Quantum Max Cut on a tree with 9 vertices

On 9 qubits, hᵢⱼ = (1 − SWAPᵢⱼ)/2 projects on a singlet. Bound the top eigenvalue λ of Σ hᵢⱼ over the 8 edges 1–2, 2–3, 2–4, 2–9, 4–5, 5–6, 6–7, 8–9.

Bounds are rounded outwards (lower ones down, upper ones up). Percentages come from the printed bounds, and the share of λ that the matching achieves is rounded down.

Any state's score bounds λ from below. A maximum cut, {1,3,4,6,9} | {2,5,7,8}, takes every edge, and scores 8/2 as a product state. Singlets on the matching 2–3, 4–5, 6–7, 8–9 leave 1/4 on the other edges, and score 4 + 4/4 = 5.

From above, a star of d edges has Σh ≤ (d+1)/2, so the positive parts of 2⟨h⟩ − 1 form a fractional matching. Its dual, yᵢ + yⱼ ≥ 1 with y = 1 on {2,4,6,8} (0 elsewhere), gives λ ≤ (8 + 4)/2 = 6.

Squares of Hermitian operators are nonnegative, and expand by h² = h and {hᵢⱼ, hᵢₖ} = (hᵢⱼ + hᵢₖ − hⱼₖ)/2.
  (6 − 3(h₁₂ + h₂₃) − 2h₂₄ − h₂₉)² = 36 − 18(h₁₂ + h₂₃) − 13h₂₄ − 7h₂₉ − 4.5h₁₃ − 3(h₁₄ + h₃₄) − 1.5(h₁₉ + h₃₉) − h₄₉, weight 52
  (4 − 2h₂₄ − 3h₄₅)² = 16 − 9h₂₄ − 12h₄₅ − 3h₂₅, weight 29
  (7 − 6h₄₅ − 3h₅₆)² = 49 − 39h₄₅ − 24h₅₆ − 9h₄₆, weight 15
  (7 − 3h₅₆ − 6h₆₇)² = 49 − 24h₅₆ − 39h₆₇ − 9h₅₇, weight 24
  (7 − 3h₂₉ − 6h₈₉)² = 49 − 24h₂₉ − 39h₈₉ − 9h₂₈, weight 24
The weighted sum is ≥ 0, with constant 52×36 + 29×16 + 15×49 + 24×49 + 24×49 = 5423. Dropping non-edges, each coefficient of −h should reach 936:
  1–2, 2–3: 52×18 = 936
  2–4: 52×13 + 29×9 = 937
  2–9: 52×7 + 24×24 = 940
  4–5: 29×12 + 15×39 = 933, short by 3
  5–6: 15×24 + 24×24 = 936
  6–7: 24×39 = 936
  8–9: 24×39 = 936
Since h ≤ 1, λ ≤ (5423 + 3)/936 < 5.7971.

Diagonalization certifies 5.58101 ≤ λ ≤ 5.58102. Measured from the lower end, the stars are 7.5% off and these squares 3.9%. At level k of a hierarchy, a semidefinite program finds the best sum of squares of degree-k polynomials in Paulis or swaps:
  Pauli level 1 (29 moments): λ ≤ 8.0001, 43% off
  swap level 1 (281 moments, 0.1 s): λ ≤ 5.5965, 0.28% off
  Pauli level 2 (281 moments, 0.2 s): λ ≤ 5.5863, 0.095% off
  swap level 1 plus products of two edges (424 moments, 0.3 s): λ ≤ 5.58103, <0.001% off

Uncertified ⟨h⟩ at swap level 1 (in brackets, the top eigenstate), for one edge of each symmetry class: 0.69 (0.69) on 1–2, 0.50 (0.48) on 2–4, 0.47 (0.46) on 2–9, 0.87 (0.87) on 4–5, 0.53 (0.52) on 5–6, 0.91 (0.92) on 6–7, 0.94 (0.94) on 8–9.

Total spin 9/2 scores 0. For each lower total spin S, the top eigenvalue, and its bound from swap level 1 with ⟨hS²⟩ = S(S+1)⟨h⟩ imposed:
  S = 7/2, irrep [8,1], dimension 9 − 1 = 8: 2.587; bound 2.588
  S = 5/2, irrep [7,2], dimension 36 − 9 = 27: 4.242; bound 4.282
  S = 3/2, irrep [6,3], dimension 84 − 36 = 48: 5.069; bound 5.169
  S = 1/2, irrep [5,4], dimension 126 − 84 = 42: 5.581; bound 5.597
Only S = 1/2 has a bound reaching λ.

By the printed squares alone, the matching achieves 5/5.7971 ≥ 86.2% of λ.